Weighted clusters for the transverse-field Ising antiferromagnet on a 1/9-depleted triangular lattice, J = (1, 1, 1), h = 1.2

Spins 1/2 with Pauli matrices X, Y, Z sit on an infinite triangular lattice with 1/9 of its sites removed. Its 2D cell has eight sites (A1, A2, B1 to B6), and B2(1,0) is B2 shifted by (1,0) cells. Each cell's 21 bonds form three symmetry classes:
class 1, J₁ = 1: B1–B2(1,0), B1–B4, B2–B6, B3–B5, B3–B6(0,1), B4–B5(1,−1) (making hexagons)
class 2, J₂ = 1: A1–B1, A1–B2, A1–B3, A1–B4, A1–B5, A1–B6, A2–B1, A2–B2(1,0), A2–B3, A2–B4(0,1), A2–B5(1,0), A2–B6(0,1) (making a connected net)
class 3, J₃ = 1: B1–B3, B2–B5, B4–B6 (making dimers)
H = Σ J ZᵢZⱼ − h Σ Xᵢ counts each bond once, with h = 1.2. Bound the ground-state energy per site, e.

Bounds are rounded outwards (lower ones down, upper ones up). Unless stated otherwise, gaps and percentages come from the printed numbers.

Let z₁, z₂, z₃ be the means of ⟨ZZ⟩ over each class and x(A), x(B) those of ⟨X⟩ over each letter's sites. Then e = 0.75 z₁ + 1.5 z₂ + 0.375 z₃ − 0.3 x(A) − 0.9 x(B). A site's X term anticommutes with its half of its bonds, of norm 3 at an A site and 2.5 at a B site. Their squares add, so e ≥ −(1/4)√(1.2² + 3²) − (3/4)√(1.2² + 2.5²) ≥ −2.8876.

Any state bounds e from above. These repeat a unit along the given cell vectors, perhaps with commuting or disjoint gates on top, so that interval arithmetic can evaluate them on the infinite lattice.
optimized unit | repeated by | e ≤
eight unentangled spins | (1,0) (0,1) | −1.605 + 10⁻⁶
eight spins with 21 commuting gates exp(−iθSᶻSᶻ), one a bond, in local axes | (1,0) (0,1) | −1.6405
one 16-site cluster | (1,0) (1,−2) | −1.6333
one 16-site and one 8-site cluster joined by five 4-site gates | (1,0) (1,−3) | −1.6440

For Anderson's cluster bound, spread one cell's total couplings, 6 for z₁, 12 for z₂, 3 for z₃, −2.4 for x(A) and −7.2 for x(B), over the matching terms in a cluster, to make an operator W. Averaged over its symmetry copies, ⟨W⟩ = 8e in the ground state, so e ≥ λ/8 for its lowest eigenvalue λ. The weights can be tuned, and other terms added with weights that cancel over equivalent places, since neither changes that average. These are five of 38 clusters tried with tuned weights, each the best trade-off of bound and simplicity in its size range, except IV, picked as a weaker contrast:
I, B1 with its five neighbours: B1, B3, A1, A2, B4, B2(1,0)
II, a class-3 bond with its six neighbours: B1, B3, A1, A2, B4, B5, B2(1,0), B6(0,1)
III, a triangle with its seven neighbours: A2, B1, B3, A1, B2(1,0), B6(0,1), B4(0,1), B5(1,0), B4, B5
IV, A1 with its six neighbours and three further sites: A1, B1, B2, B3, B4, B5, B6, A2, A2(−1,0), A2(0,−1)
V, a class-2 bond with its seven neighbours and three further sites: A1, B1, B4, B3, B6, B5, B2, A2, B2(1,0), A2(0,−1), B5(1,−1), B6(0,1)

The table has certified lower bounds on e, with the number of free weights in brackets. The gap is from a row's best bound to the best trial state's energy, relative to that energy's magnitude, 1.6440.
cluster | sites | bonds by class | equal weights | tuned weights | added pair terms | added three-site terms | gap | seconds
I | 6 | 2+6+1 | −1.8911 | −1.7025 (4) | −1.6945 (8) | −1.6927 (17) | 3.0% | 0.2
II | 8 | 4+8+1 | −1.7873 | −1.6739 (2) | −1.6719 (4) | −1.6715 (6) | 1.7% | 0.4
III | 10 | 5+10+3 | −1.7043 | −1.6626 (11) | −1.6548 (43) | not run | 0.66% | 3
IV | 10 | 3+12+3 | −1.7241 | −1.6810 (2) | −1.6741 (4) | −1.6729 (11) | 1.8% | 1
V | 12 | 6+13+3 | −1.7325 | −1.6570 (29) | not run | not run | 0.79% | 12
On III, tuned weights close 69% of the gap from −1.7043 and added pair terms 13%.

Number the sites of III from 1 to 10. Each row's terms share its weight evenly.
for | terms | equal weight | mean in a ground state of that W | tuned weight
z₁ | 2–5, 3–6 | 2.4 | −0.688 | 3.3
z₁ | 2–9, 3–10 | 2.4 | −0.497 | 2.6
z₁ | 7–8 | 1.2 | −0.662 | 0.1
z₂ | 1–2, 1–3 | 2.4 | −0.091 | 4.2
z₂ | 1–5, 1–6 | 2.4 | −0.090 | 2.7
z₂ | 1–7, 1–8 | 2.4 | −0.097 | 1.3
z₂ | 2–4, 3–4 | 2.4 | −0.068 | 2.7
z₂ | 4–9, 4–10 | 2.4 | −0.270 | 1.1
z₃ | 2–3 | 1 | −0.678 | 2.6
z₃ | 5–8, 6–7 | 2 | −0.653 | 0.4
x(A) | 1 | −1.2 | 0.908 | −2.2
x(A) | 4 | −1.2 | 0.866 | −0.2
x(B) | 2, 3 | −1.8 | 0.510 | −4.9
x(B) | 5, 6 | −1.8 | 0.580 | −1.3
x(B) | 7, 8 | −1.8 | 0.590 | 0
x(B) | 9, 10 | −1.8 | 0.768 | −1
Equal weights let z₂ be −0.270 on 4–9 but −0.068 on the equivalent 2–4. Tuning gives these two terms the weights 0.55 and 1.4, and both means become −0.094 in a mixture of the tuned W's lowest states. With these rounded weights, interval Cholesky factorization proves W ≥ −13.3058, so e ≥ −1.6633. The table's −1.6626 comes from a separate certificate, with the weights tuned to seven decimals.

That optimum still tells apart operators that the lattice makes equivalent. Added terms equalize the sets (a), (b) and (c) in turn, each the best of up to four tried, using eight of the 32 further free weights.
set | added terms | mean just before its turn | weight
(a) | Y₁Y₂, Y₁Y₃ | 0.145 | −0.8
(a) | Y₁Y₅, Y₁Y₆ | 0.163 | 0.7
(a) | Y₁Y₇, Y₁Y₈ | 0.138 | 0
(a) | Y₂Y₄, Y₃Y₄ | 0.145 | −0.3
(a) | Y₄Y₉, Y₄Y₁₀ | 0.180 | 0.4
(b) | Z₂Z₆, Z₃Z₅ | 0.648 | 0
(b) | Z₂Z₈, Z₃Z₇ | 0.630 | −0.9
(b) | Z₂Z₁₀, Z₃Z₉ | 0.648 | 0.4
(b) | Z₅Z₇, Z₆Z₈ | 0.670 | 0.5
(c) | Y₂Y₃ | 0.122 | 0.3
(c) | Y₅Y₈, Y₆Y₇ | 0.050 | −0.3
The 16 earlier weights are now 3, 2.7, 0.3, 3.1, 2.9, 1.4, 3, 1.6, 3.2, −0.2, −2.1, −0.3, −5.7, −0.6, −0.1, −0.8. With this rounding, W ≥ −13.2628, so e ≥ −1.6579, a gain of 0.0054. With unrounded weights, the three steps bring 31%, 38% and 31% of the gain. The table's −1.6548 comes from a separate certificate, with all 43 free weights tuned to seven decimals.

The best lower bound is the table's entry for III with added pair terms, whose certificate isn't printed. So −1.6548 ≤ e ≤ −1.6440, which is 0.0390 to 0.0498 below the unentangled state's −1.605. Diagonalizing 16 sites with periods (1,0) (1,−2) gives an uncertified −1.6474.
uncertified mean | optimum of cluster III | best trial state | difference × coefficient in e
z₁ | −0.6818 | −0.7349 | −0.0398
z₂ | −0.0815 | −0.0604 | 0.0317
z₃ | −0.6588 | −0.7289 | −0.0263
x(A) | 0.9319 | 0.9533 | −0.0064
x(B) | 0.5496 | 0.4921 | 0.0518
The last column adds up to 0.0110, which differs from cluster III's gap of 0.0108 owing to rounding.

Retuning cluster III, without added terms, at other values of h gives these bounds, beside some of its uncertified means:
h | e ≥ | x(A) | x(B)
0.45 | −1.2721 | 0.98 | 0.21
0.7 | −1.3814 | 0.96 | 0.32
0.95 | −1.5108 | 0.94 | 0.44
1.45 | −1.8378 | 0.90 | 0.69
1.7 | −2.0329 | 0.90 | 0.78
2.2 | −2.4606 | 0.92 | 0.88
Used as a trial state at another h, the original ground state has energy e + (−0.25 x(A) − 0.75 x(B))(h − 1.2), which can't be below that row's bound. Since e ≤ −1.6440, h = 1.45 gives 0.25 x(A) + 0.75 x(B) ≤ (−1.8378 + 1.6440)/(−0.25) ≤ 0.776 and h = 0.95 gives 0.25 x(A) + 0.75 x(B) ≥ (−1.5108 + 1.6440)/0.25 ≥ 0.532.